Weighted Anderson clusters for the spin-½ Heisenberg chain of corner-sharing hexagons

Each cell n ∈ ℤ has spins aₙ, bₙ, cₙ, dₙ and fₙ of length ½ (ħ = 1), and

H = Σₙ [aₙ·bₙ + aₙ·cₙ + dₙ·aₙ₊₁ + fₙ·aₙ₊₁ + bₙ·dₙ + cₙ·fₙ].

Bound the ground-state energy per cell, e, by sharing each coupling among its copies in a finite cluster, equally and then optimally.

Gaps and percentage ranges come from the printed, rounded bounds, and the ranges are rounded outwards (lower ends down, upper ends up).

If the translates of K add up to H, then e is at least K's lowest level. All bounds are verified and rounded outwards. On the consecutive sites a₁, b₁, c₁, d₁, f₁, a₂ (written a₁…a₂), equal shares give

K = a₁·b₁ + a₁·c₁ + d₁·a₂ + f₁·a₂ + b₁·d₁ + c₁·f₁.

The sectors of K begin at −(2 + √13)/2 ≈ −2.803 for total spin 0 (5 multiplets), −2.118 for 1 (9), −0.5 for 2 (5) and 1.5 for 3 (1). So e ≥ −2.803.

On f₁…b₃, equal shares give

K = (1/2) (a₂·b₂ + a₃·b₃ + f₁·a₂ + f₂·a₃) + a₂·c₂ + d₂·a₃ + b₂·d₂ + c₂·f₂.

The sectors of K begin at −2.680 for total spin 0 (14 multiplets), −2.481 for 1 (28), −1.857 for 2 (20), −0.294 for 3 (7) and 1.5 for 4 (1). So e ≥ −2.680.

The lowest multiplet has ⟨a₂·b₂⟩ = −0.22 and ⟨a₃·b₃⟩ = −0.54; ⟨f₁·a₂⟩ = −0.54 and ⟨f₂·a₃⟩ = −0.22. To first order, moving part of a positive coupling to a copy with a higher mean raises the level. Optimizing and rounding gives

K = 0.7 a₂·b₂ + 0.3 a₃·b₃ + a₂·c₂ + d₂·a₃ + 0.3 f₁·a₂ + 0.7 f₂·a₃ + b₂·d₂ + c₂·f₂.

The sectors of K begin at −2.624 for total spin 0, −2.569 for 1, −1.920 for 2, −0.365 for 3 and 1.5 for 4. So e ≥ −2.624. This cluster's −2.622 in the table below uses the shares before rounding.

Matrix-product states of bond dimension χ give e ≤ −2.015 (χ = 2), −2.358 (χ = 4), −2.393 (χ = 8), −2.399 (χ = 16) and −2.400 (χ = 32 to 48). For 13 of the 35 clusters tried, picked by their results, the table has the lower bound with equal shares, that level's total spin, and the bound with optimized shares. A gap is the distance to −2.400 as a fraction of |e| ≈ 2.400.

cluster | spins | states | equal shares | total spin | gap | optimized | gap | time
a₁…a₂ | 6 | 64 | −2.803 | 0 | 17% | −2.803 | 17% | 0.02 s
a₁…b₂ | 7 | 128 | −2.670 | ½ | 11% | −2.669 | 11% | 0.02 s
a₁…c₂ | 8 | 256 | −2.517 | 1 | 4.9% | −2.513 | 4.7% | 0.03 s
b₁…d₂ | 8 | 256 | −2.659 | 0 | 11% | −2.659 | 11% | 0.02 s
c₁…f₂ | 8 | 256 | −2.659 | 0 | 11% | −2.659 | 11% | 0.02 s
d₁…a₃ | 8 | 256 | −2.517 | 1 | 4.9% | −2.513 | 4.7% | 0.03 s
f₁…b₃ | 8 | 256 | −2.680 | 0 | 12% | −2.622 | 9.3% | 0.07 s
b₁…f₂ | 9 | 512 | −2.487 | ½ | 3.6% | −2.487 | 3.6% | 0.02 s
a₁…f₂ | 10 | 1024 | −2.698 | 0 | 12% | −2.487 | 3.6% | 0.09 s
a₁…a₃ | 11 | 2048 | −2.543 | ½ | 6.0% | −2.454 | 2.3% | 0.09 s
a₁…b₃ | 12 | 4096 | −2.571 | 0 | 7.1% | −2.454 | 2.3% | 0.3 s
a₁…c₃ | 13 | 8192 | −2.519 | ½ | 5.0% | −2.450 | 2.1% | 0.7 s
b₁…f₃ | 14 | 16384 | −2.508 | 0 | 4.5% | −2.448 | 2.0% | 2 s

So −2.448 ≤ e ≤ −2.400. The lower bound comes from the row b₁…f₃, whose shares are listed below. The cluster b₁…d₂, which cuts a₁·b₁, a₁·c₁ on the left and d₂·a₃, c₂·f₂ on the right, leaves an optimized gap of 0.259, which is 2.3 times the 0.113 of a₁…c₂, which cuts d₀·a₁, f₀·a₁ on the left and b₂·d₂, c₂·f₂ on the right.

On b₁…f₃, the rounded shares below, listed from left to right, prove e ≥ −2.448. At the optimum, some state of the lowest level gives all copies of a term one mean. The means are uncertified.

term | copies' means at equal shares | new shares | common mean at the optimum | trial state
aₙ·bₙ | −0.40, −0.27 | 0.6, 0.4 | −0.327 | −0.322
aₙ·cₙ | −0.40, −0.27 | 0.6, 0.4 | −0.327 | −0.322
dₙ·aₙ₊₁ | −0.27, −0.40 | 0.4, 0.6 | −0.327 | −0.322
fₙ·aₙ₊₁ | −0.27, −0.40 | 0.4, 0.6 | −0.327 | −0.322
bₙ·dₙ | −0.66, −0.46, −0.66 | 0.13, 0.74, 0.13 | −0.570 | −0.556
cₙ·fₙ | −0.66, −0.46, −0.66 | 0.13, 0.74, 0.13 | −0.570 | −0.556

The classical energy is −1.5, so fluctuations deepen it by 60.0 to 63.2%. Linear spin-wave theory gives −2.2764, above [−2.448, −2.400].

With coupling J on cₙ·fₙ, the cluster f₁…b₃ has these rounded best shares. The upper bounds use χ ≤ 16.

J | equal-share bound | shares of aₙ·bₙ | fₙ·aₙ₊₁ | e ≥ | e ≤
0.25 | −2.321 | 0.9, 0.1 | 0.7, 0.3 | −2.264 | −2.054
0.5 | −2.418 | 0.75, 0.25 | 0.5, 0.5 | −2.376 | −2.150
1.5 | −2.995 | 0.5, 0.5 | 0, 1 | −2.900 | −2.697
2 | −3.334 | 0.5, 0.5 | 0, 1 | −3.184 | −3.022